Delsarte–Yudin bounds for 39 particles on the sphere S¹⁸ with the Gaussian core exp(−2.5r²)

N = 39 classical particles lie on the unit sphere in ℝ¹⁹, and r is the chord between two. The energy E sums exp(−2.5r²) over all 741 pairs, and E₀ is its minimum.

Bounds are rounded outwards (lower ones down, upper ones up). Gaps come from the printed bounds.

With t = x·y = 1 − r²/2, a pair has f(t) = exp(5t − 5). The zonal polynomials of S¹⁸ are P₁ = t, P₂ = (19t² − 1)/18, P₃ = (7t³ − t)/6, P₄ = (161t⁴ − 42t² + 1)/120, … By the addition theorem, each structure factor S_k = 1 + (2/39) Σ_pairs P_k(t) is a sum of squares. For h = Σ c_k P_k,
E = 760.5 c₀ − 19.5 h(1) + Σ_pairs (f − h) + 19.5 Σ_(k≥1) c_k S_k,
so E₀ ≥ 760.5 c₀ − 19.5 h(1) if h ≤ f and c₁, c₂, … ≥ 0.

Where should h touch f? The uniform moments are ⟨t^j⟩ = 0, 1/19, 0, 1/133, … If S₁ to S_m vanished, a particle's 38 partners would have Σ t^j = 39⟨t^j⟩ − 1 = −1, 20/19, −1, −94/133, … up to j = m. Rule m, the Gauss or Radau quadrature for these sums, puts w partners at each root t of a polynomial. As f's derivatives are nonnegative, its Hermite interpolant there is an h ≤ f. Each has c_k ≥ 0, and proves E₀ ≥ 19.5 Σ w f. The last column is the rule's own 1 + Σ w P_(m+1)(t), which no real configuration can make negative. All entries are calculated from the unrounded t and w.
m | polynomial | t (w) | f(t) | lower bound | S_(m+1)
1 | 38t + 1 | −1/38 (38) | 0.005907 | 4.377 | −1.1
2 | (t + 1)(703t − 1) | −1 (1.05), 0.001 (36.95) | 4.540×10⁻⁵, 0.006786 | 4.8901 | −0.061
3 | 361t² + 342t − 1 | −0.950 (1.17), 0.003 (36.83) | 5.821×10⁻⁵, 0.006837 | 4.9120 | 2.2
At m = 4, the rule has a root outside (−1, 1). Rule 3 has S₅ = 0.15, S₆ = 1.7, S₇ = 0.28, S₈ = 1.7, S₉ = 0.41, and nothing negative up to k = 16, so by duality those degrees add nothing.

For an explicit h of degree 3, round the nodes to −0.95, −0.95, 0, 0 (doubled where h is tangent). Calculated unrounded and shown to 7 decimals, f's divided differences are
order 0: 0.0000583, 0.0000583, 0.0067379, 0.0067379
order 1: 0.0002915, 0.0070312, 0.0336897
order 2: 0.0070945, 0.0280616
order 3: 0.0220707
h = 0.0000583 + 0.0002915(t + 0.95) + 0.0070945(t + 0.95)² + 0.0220707(t + 0.95)²t
= 0.0067379 + 0.0336897t + 0.0490287t² + 0.0220707t³
= 0.0093184 + 0.0368427 P₁ + 0.0464483 P₂ + 0.0189177 P₃.
Here f − h = (t + 0.95)²t² f⁽⁴⁾(ξ)/24 ≥ 0, h(1) = 0.1115271 and E₀ ≥ 4.911.

The best of 1000 numerical descents has, numerically, 4 kinds of site (34 + 2 + 2 + 1). Its pairs lie at t = −1.000 (×17), −0.853 (×1), −0.804 (×2), −0.719 (×2), −0.053 (×34), −0.029 (×34), −0.004 (×272), 0.003 (×34), 0.004 (×272), 0.030 (×34), 0.049 (×34), 0.271 (×2), 0.283 (×2), 0.291 (×1), where f = 4.540×10⁻⁵, 9.475×10⁻⁵, 0.0001213, 0.0001850, 0.005161, 0.005831, 0.006613, 0.006823, 0.006865, 0.007839, 0.008621, 0.02615, 0.02775, 0.02891 (at the unrounded t). Its verified energy gives 4.9120 ≤ E₀ ≤ 4.9698. Random positions average 9.457, so the correlation energy (the amount that the upper bound saves) is 4.487. Relative to the correlation energy, the gap is 13% at degree 1, 1.8% at 2 and 1.3% at 3.

Of the remaining gap of 0.0578, Σ (f − h) supplies 77.8% (all shares are uncertified, and from unrounded values). Here the trial's pairs are assigned to the relaxed optimum's nearest shell in t:
r | partners, relaxed | partners, trial | share of gap
1.412 | 36.8 | 36.87 | 73.7%
1.975 | 1.17 | 1.13 | 4.1%
The S_k supply 22.2%. Forbidding P_k at degree 3 adds the last column to the relative gap. A 0 means zero within the solvers' tolerance.
k | c_k | relaxed S_k | trial S_k | share of gap | loss
1 | 0.0371 | 0 | 1.1×10⁻⁵ | under 0.1% | 97%
2 | 0.0469 | 0 | 0.0089 | 14.1% | 12%
3 | 0.0191 | 0 | 0.012 | 8.1% | 0.49%

No slack term can exceed the gap, so a ground state has every r ≥ 0.95 (by interval bounds on the last f − h; the trial's least is 1.191) and S₁ ≤ 0.0578/(19.5c₁) ≤ 0.080, or |Σx| ≤ 1.8.